Concavity in a coupling for the spin-1 XXZ model on a star with four arms

The bonds ⟨ij⟩ are 1–2, 1–3, 1–4, 1–5. H = Σ J [SᵢˣSⱼˣ + SᵢʸSⱼʸ + Δ SᵢᶻSⱼᶻ], in the sector whose total Sᶻ is N below its maximum. Bound the lowest eigenvalue E(Δ) over the whole range given, and at its midpoint the ground-state mean O of dH/dΔ, which is Σ J SᵢᶻSⱼᶻ.
  (a) N = 5; J = 2; −3/2 ≤ Δ ≤ 1/2
  (b) N = 5; J = 2; −5/2 ≤ Δ ≤ 3/2
  (c) N = 5; J = 2; 3 ≤ Δ ≤ 5
  (d) N = 5; J = 2; 0 ≤ Δ ≤ 2

Bounds are rounded outwards (lower ones down, upper ones up). Percentages come from the rounded numbers as printed.

(a) Turn site 1 by π about z, which reverses the sign of the transverse terms (Marshall). Label each site by its number m of steps down from Sᶻ = 1, and write each coefficient as ψ times the root of the product of the binomial coefficients C(2, m). No off-diagonal element is positive, so by Perron–Frobenius some ground state is nonnegative and has every symmetry. Up to the site permutations (2 3 4 5) and (2 3), and flipping all spins, the amplitudes (with their weights) are ψ₁ on 22100 (48), ψ₂ on 21110 (64), ψ₃ on 12200 (12), ψ₄ on 12110 (96), ψ₅ on 11111 (32). The weight w counts the configurations that share an amplitude, times that product. H is symmetric for the squared norm Σ wψ², and ⟨H⟩ = Σ wψ(Hψ)/Σ wψ². On the amplitudes, H acts as
  (Hψ)₁ = −2Δψ₁ − 2ψ₃ − 8ψ₄
  (Hψ)₂ = −2Δψ₂ − 6ψ₄ − 4ψ₅
  (Hψ)₃ = −8ψ₁
  (Hψ)₄ = −4ψ₁ − 4ψ₂
  (Hψ)₅ = −8ψ₂

For any positive ψ, the lowest level is a weighted average of the entry-by-entry ratios Hψ/ψ, as the overlap of ψ with that nonnegative ground state shows. So the least ratio is a lower bound (Barta). Barta's bound at the two ends:
  at Δ = −3/2, ψ = (35, 35, 37, 37, 37) gives Hψ = (−265, −265, −280, −280, −280) and E ≥ −53/7 ≥ −7.58
  at Δ = 1/2, ψ = (13, 13, 11, 11, 11) gives Hψ = (−123, −123, −104, −104, −104) and E ≥ −123/13 ≥ −9.47
A minimum of linear functions is concave, so in between E lies above the chord through these bounds: E ≥ −8.9975 − 0.945Δ.

The trial state (15, 15, 14, 14, 14) gives
  E ≤ [−100800 − 134400 − 20160 − 161280 − 53760 + (−21600 − 28800)Δ]/(10800 + 14400 + 2352 + 18816 + 6272) = (−470400 − 50400Δ)/52640,
so −8.525 ≤ E(−1/2) ≤ −8.45. The midpoint's ground state is a trial state at both ends, so E(midpoint ± s) ≤ E(midpoint) ± sO. Thus (−9.47 + 8.45) ≤ O ≤ (−8.45 + 7.58), or −1.020 ≤ O ≤ −0.870. Numerically (uncertified) E(−1/2) ≈ −8.458 and O ≈ −0.944, so the range is 16% of |O|.

(b) Now
  (Hψ)₁ = −2Δψ₁ − 2ψ₃ − 8ψ₄
  (Hψ)₂ = −2Δψ₂ − 6ψ₄ − 4ψ₅
  (Hψ)₃ = −8ψ₁
  (Hψ)₄ = −4ψ₁ − 4ψ₂
  (Hψ)₅ = −8ψ₂

Barta's bound at the two ends:
  at Δ = −5/2, ψ = (28, 28, 33, 33, 33) gives Hψ = (−190, −190, −224, −224, −224) and E ≥ −224/33 ≥ −6.79
  at Δ = 3/2, ψ = (37, 37, 28, 28, 28) gives Hψ = (−391, −391, −296, −296, −296) and E ≥ −74/7 ≥ −10.58
The chord gives E ≥ −9.15875 − 0.9475Δ.

The trial state (15, 15, 14, 14, 14) gives
  E ≤ [−100800 − 134400 − 20160 − 161280 − 53760 + (−21600 − 28800)Δ]/(10800 + 14400 + 2352 + 18816 + 6272) = (−470400 − 50400Δ)/52640,
so −8.685 ≤ E(−1/2) ≤ −8.45. The ends then give (−10.58 + 8.45)/2 ≤ O ≤ (−8.45 + 6.79)/2, or −1.065 ≤ O ≤ −0.830. Numerically E(−1/2) ≈ −8.458 and O ≈ −0.944, so the range is 25% of |O|.

(c) Now
  (Hψ)₁ = −2Δψ₁ − 2ψ₃ − 8ψ₄
  (Hψ)₂ = −2Δψ₂ − 6ψ₄ − 4ψ₅
  (Hψ)₃ = −8ψ₁
  (Hψ)₄ = −4ψ₁ − 4ψ₂
  (Hψ)₅ = −8ψ₂

Barta's bound at the two ends:
  at Δ = 3, ψ = (59, 59, 38, 38, 38) gives Hψ = (−734, −734, −472, −472, −472) and E ≥ −734/59 ≥ −12.45
  at Δ = 5, ψ = (40, 40, 21, 21, 21) gives Hψ = (−610, −610, −320, −320, −320) and E ≥ −61/4 = −15.25
The chord gives E ≥ −8.25 − 1.4Δ.

The trial state (12, 12, 7, 7, 7) gives
  E ≤ [−40320 − 53760 − 8064 − 64512 − 21504 + (−13824 − 18432)Δ]/(6912 + 9216 + 588 + 4704 + 1568) = (−188160 − 32256Δ)/22988,
so −13.850 ≤ E(4) ≤ −13.79. The ends then give (−15.25 + 13.79) ≤ O ≤ (−13.79 + 12.45), or −1.460 ≤ O ≤ −1.340. Numerically E(4) ≈ −13.798 and O ≈ −1.408, so the range is 8.5% of |O|.

(d) Now
  (Hψ)₁ = −2Δψ₁ − 2ψ₃ − 8ψ₄
  (Hψ)₂ = −2Δψ₂ − 6ψ₄ − 4ψ₅
  (Hψ)₃ = −8ψ₁
  (Hψ)₄ = −4ψ₁ − 4ψ₂
  (Hψ)₅ = −8ψ₂

Barta's bound at the two ends:
  at Δ = 0, ψ = (19, 19, 17, 17, 17) gives Hψ = (−170, −170, −152, −152, −152) and E ≥ −170/19 ≥ −8.95
  at Δ = 2, ψ = (60, 60, 43, 43, 43) gives Hψ = (−670, −670, −480, −480, −480) and E ≥ −67/6 ≥ −11.17
The chord gives E ≥ −8.95 − 1.11Δ.

The trial state (5, 5, 4, 4, 4) gives
  E ≤ [−9600 − 12800 − 1920 − 15360 − 5120 + (−2400 − 3200)Δ]/(1200 + 1600 + 192 + 1536 + 512) = (−44800 − 5600Δ)/5040,
so −10.060 ≤ E(1) ≤ −10. The ends then give (−11.17 + 10) ≤ O ≤ (−10 + 8.95), or −1.170 ≤ O ≤ −1.050. Numerically E(1) ≈ −10.000 and O ≈ −1.111, so the range is 11% of |O|.